The saturation field of the ionic Hubbard model on the dimerized chain

Spin-½ electrons move on an infinite one-dimensional lattice with sites A and B in each cell. Each cell's bonds, with the far end's cell offset in brackets, are of two types:
  α (strong): A–B, with t = 1
  β (weak): B–A(1), with t = 0.7
Each site has two bonds.

  H = −Σ_bonds t T_ij + Σ_sites [(U/2) q_i² + ε q_i],

with T_ij = Σ_σ (c†_iσ c_jσ + h.c.) and q_i = n_i − 1. Here U = 5; ε = −3 on A; ε = 3 on B. There is n = 1 electron per site. A field adds −ω times the total Sᶻ. What is the least ω = ω_c at which the state with all spins up is a ground state?

Bounds are rounded outwards (lower ones down, upper ones up), and Lanczos's values of Δ up. Percentages come from the printed bounds.

A lower bound on ω_c. The polarized state cannot hop, and is an eigenstate of H with energy 0 per site. If one flipped spin changes H by Δ, a dilute gas of them wins for ω < −Δ. Apply S⁻_A − S⁻_B, summed over the cells R with phase exp(ikR) at k = 0. Lanczos's recursion from this state has the diagonal elements 0, 5, 5, 5, 5 and squared couplings 5.96, 5756/149, ≈0.22672, ≈41.457. Numbers marked ≈ are rounded from exact fractions, which the later steps use. Two vectors give Δ = 2.5 − √(6.25 + 5.96) ≤ −0.9942, and further ones −2.5132, −2.5210 and −2.5424.
A larger basis has every configuration, up to translation, that H reaches in a few steps from a flip within one site. With 50 of them, the lowest Δ is about −2.544 at k = 0, −2.528 at π/6, −2.480 at π/3, −2.405 at π/2, −2.307 at 2π/3, −2.202 at 5π/6 and −2.144 at π. At k = 0 the proved bounds are:
steps | configurations | ω_c is at least
1 | 6 | 2.3808
2 | 10 | 2.5157
3 | 14 | 2.5385
4 | 18 | 2.5425
6 | 26 | 2.5435
Going on to 50 configurations adds nothing at this precision.
The flip can also fall apart. A hole at k = 0 changes H by at most −0.9481, and a distant down electron at k = 0 by at most −0.9481, so ω_c ≥ 1.8962, which is no better.

An upper bound. Spread the terms of one cell of H − ωSᶻ − μ Σ q_i over equivalent places in a cluster operator h, or in several (I, II, …). The whole is then a positive sum of symmetric copies of these, so if all spins up is lowest in each, it is an exact ground state. The table has the least ω for which this was proved, with each type of term's total shared equally and with the shares optimized. In equal sharing, each of several clusters counts once for every symmetric copy that it has per cell. Sites are named by position, so B1 is site B of cell 1.
row | sites | bonds | equal weights | optimized | excess over 2.5435 | seconds
(a) | A0 B0; B0 A1 | 1α; 1β | 3.612 | 3.127 | 23% | <0.1
(b) | A0 B0 A1 | 1α 1β | 2.762 | 2.693 | 5.9% | <0.1
(c) | A0 B0 A1 B1 | 2α 1β | 3.169 | 2.658 | 4.5% | 0.1
(d) | A0 B0 A1 B1 A2 | 2α 2β | 2.799 | 2.592 | 1.9% | 0.3
(e) | A0 B0 A1 B1 A2 B2 | 3α 2β | 2.872 | 2.576 | 1.3% | 1
(f) | A0 B0 A1 B1 A2 B2 A3 | 3α 3β | 2.757 | 2.562 | 0.73% | 4

Row (a), with sites numbered from 1 as listed, has bonds α 12 in I and β 12 in II. At ω = 3.13 and μ = 0, take
  h on I = −T_12 + 1.471 q_1² + 1.471 q_2² − 1.765 q_1 + 1.765 q_2 − 1.841 Sᶻ_1 − 1.841 Sᶻ_2.
  h on II = −0.7 T_12 + 1.029 q_2² + 1.029 q_1² − 1.235 q_2 + 1.235 q_1 − 1.289 Sᶻ_2 − 1.289 Sᶻ_1.
All spins up has −1.841 and −1.289. With Sᶻ lower by ½, 1, 3/2, … the lowest levels exceed that by about 0.36, 0.002, 2.20, 3.68 on I; 0.25, 0.001, 1.54, 2.58 on II. So ω_c ≤ 3.13. The table's 3.127 has a separate certificate, not shown, with less rounded coefficients.

Row (b) has bonds α 12, β 23. At ω = 2.7 and μ = 0.354, take
  h = −T_12 − 0.7 T_23 + 1.478 q_1² + 1.022 q_3² + 2.5 q_2² − 1.954 q_1 − 1.4 q_3 + 2.646 q_2 − 1.669 Sᶻ_1 − 1.031 Sᶻ_3 − 2.7 Sᶻ_2.
All spins up has −2.7. The levels exceed that by about 0.004, 0.005, 0.007, 1.11, 3.55, 5.40. So ω_c ≤ 2.7. The table's 2.693 has a separate certificate.

Row (c) has bonds α 12 34, β 23. At ω = 2.66 and μ = 0, take
  h = −0.5 T_12 − 0.5 T_34 − 0.7 T_23 + 0.453 q_1² + 2.047 q_3² + 2.047 q_2² + 0.453 q_4² − 0.74 q_1 − 2.26 q_3 + 2.26 q_2 + 0.74 q_4 − 0.834 Sᶻ_1 − 1.826 Sᶻ_3 − 1.826 Sᶻ_2 − 0.834 Sᶻ_4.
All spins up has −2.66. The levels exceed that by about 0.07, 0.001, 0.12, 0.15, 1.13, 2.01, 3.96, 5.32. So ω_c ≤ 2.66. The table's 2.658 has a separate certificate.

Row (d) has bonds α 12 34, β 23 45. At ω = 2.6 and μ = 0.084, take
  h = −0.289 T_12 − 0.711 T_34 − 0.477 T_23 − 0.223 T_45 + 0.236 q_1² + 2.028 q_3² + 0.236 q_5² + 1.209 q_2² + 1.291 q_4² − 0.426 q_1 − 2.296 q_3 − 0.362 q_5 + 1.361 q_2 + 1.555 q_4 − 0.488 Sᶻ_1 − 1.801 Sᶻ_3 − 0.311 Sᶻ_5 − 1.122 Sᶻ_2 − 1.478 Sᶻ_4.
All spins up has −2.6. The levels exceed that by about 0.009, 0.003, 0.005, 0.08, 0.13, 0.51, 1.15, 2.07, 3.82, 5.20. So ω_c ≤ 2.6. The table's 2.592 has a separate certificate.

Row (f) is best, and equal weights reach only 2.757. Result: 2.5435 ≤ ω_c ≤ 2.562. So no larger complex can lie more than 0.0185 per flip below the best of the trial states. The upper bound comes from row (f), by a separate certificate that is not shown.